Two strictly correlated electrons in a dot of 16 squares

In the continuous plane, the density ρ is constant on unit squares, listed with their lowest corners: A (3,0) 0.05, B (1,1) 0.1, C (2,1) 0.1, D (3,1) 0.1, E (0,2) 0.2, F (1,2) 0.2, G (2,2) 0.2, H (3,2) 0.2, J (4,2) 0.25, K (0,3) 0.1, L (1,3) 0.1, M (2,3) 0.1, P (3,3) 0.1, Q (4,3) 0.1, R (2,4) 0.05, Y (3,4) 0.05. Pairs at distance d repel with w = 1/d. V is the least mean repulsion of any plan, a joint distribution of the 2 positions with density ρ.

Bounds on V are rounded outwards (lower ones down, upper ones up). Gaps come from the printed numbers.

With ∫rρ = (5.2, 5.3) and ∫r²ρ ≈ 32.73, the mean d² of a pair is at most 2(32.73 − 55.13/2) ≈ 10.3, which would need a fixed centre of mass. As w is falling and convex in d², V ≥ 0.311.

A plan on cell centres becomes a continuous one, with the same distances, when all particles slide together across their cells. This one gives V ≤ 0.363:
probability | cells | d² | repulsion, rounded
0.05 | AM | 10 | 0.316
0.1 | BP | 8 | 0.354
0.05 | CR | 9 | 0.333
0.05 | CY | 10 | 0.316
0.05 | DL | 8 | 0.354
0.05 | DM | 5 | 0.447
0.2 | EH | 9 | 0.333
0.2 | FJ | 9 | 0.333
0.1 | GK | 5 | 0.447
0.1 | GQ | 5 | 0.447
0.05 | JL | 10 | 0.316

For a lower bound, take any plan and round each coordinate up or down at random, independently and without bias, to a mesh of spacing h. That adds a variance of h²/6 on average, so if w″ ≤ κ the repulsion rises by at most κh²/6 for each pair and axis, or κh²/3 in all. Lowering 1/d to (3c² − d²)/(2c³) for d < c makes κ = 2/c³. Whatever the plan, each cell's weight goes equally to its corners, giving node occupations m. So for any potential u on the nodes, the rounded plan costs at least the mesh bound, Σmu + min(repulsion − Σu), minimized over all their configurations. For h = 1 and c = 3, with an optimal u rounded:
y = 0, x = 3, 4: m = 0.0125, 0.0125; u = 0.037, 0.01
y = 1, x = 1, 2, 3, 4: m = 0.025, 0.05, 0.0625, 0.0375; u = 0.063, 0.103, 0.12, 0.081
y = 2, x = 0, 1, 2, 3, 4, 5: m = 0.05, 0.125, 0.15, 0.15, 0.1375, 0.0625; u = 0.031, 0.104, 0.177, 0.196, 0.123, 0.049
y = 3, x = 0, 1, 2, 3, 4, 5: m = 0.075, 0.15, 0.15, 0.15, 0.1625, 0.0875; u = 0.038, 0.112, 0.186, 0.204, 0.13, 0.057
y = 4, x = 0, 1, 2, 3, 4, 5: m = 0.025, 0.05, 0.0625, 0.075, 0.0625, 0.025; u = 0, 0.073, 0.115, 0.132, 0.092, 0.019
y = 5, x = 2, 3, 4: m = 0.0125, 0.025, 0.0125; u = 0.039, 0.048, 0.019
Rounded down, Σmu is 0.2414 and the minimum is 0.0807, with particles at (1, 1) and (4, 4).

Finer meshes, with upper bounds from sliding plans across cells of side h (the best of which stands for V in gap/V), give
h | nodes | c | mesh bound | κh²/3, rounded up | V ≥ | V ≤ | gap/V | time
1 | 27 | 3 | 0.322 | 0.025 | 0.297 | 0.363 | 19% | 0.01 s
1/2 | 85 | 2.9 | 0.3301 | 0.0069 | 0.3232 | 0.3450 | 6.4% | 0.02 s
1/3 | 175 | 2.8 | 0.3333 | 0.0034 | 0.3299 | 0.3422 | 3.6% | 0.06 s
1/4 | 297 | 2.8 | 0.3338 | 0.0019 | 0.3319 | 0.3414 | 2.8% | 0.1 s
1/6 | 637 | 2.8 | 0.3342 | 0.0009 | 0.3333 | 0.3407 | 2.2% | 0.6 s
1/8 | 1105 | 2.7 | 0.3362 | 0.0006 | 0.3356 | 0.3405 | 1.4% | 2 s

Averages over the finest plan (uncertified):
one electron in | its partner's position | distance
A, around (3.5, 0.5) | (2.5, 3.1) | 2.9
B, around (1.5, 1.5) | (3.5, 3.5) | 2.9
C, around (2.5, 1.5) | (2.9, 4.2) | 2.8
D, around (3.5, 1.5) | (1.7, 3.7) | 2.9
E, around (0.5, 2.5) | (3.5, 2.7) | 3.0
F, around (1.5, 2.5) | (4.4, 2.7) | 3.0
G, around (2.5, 2.5) | (3.0, 3.1) | 2.8
H, around (3.5, 2.5) | (0.6, 2.8) | 3.1
J, around (4.5, 2.5) | (1.6, 2.7) | 3.0
K, around (0.5, 3.5) | (3.2, 2.2) | 3.0
L, around (1.5, 3.5) | (3.8, 1.8) | 2.9
M, around (2.5, 3.5) | (2.9, 1.0) | 2.8
P, around (3.5, 3.5) | (1.4, 1.6) | 2.9
Q, around (4.5, 3.5) | (1.9, 2.2) | 2.9
R, around (2.5, 4.5) | (2.7, 1.7) | 2.9
Y, around (3.5, 4.5) | (2.4, 1.9) | 2.9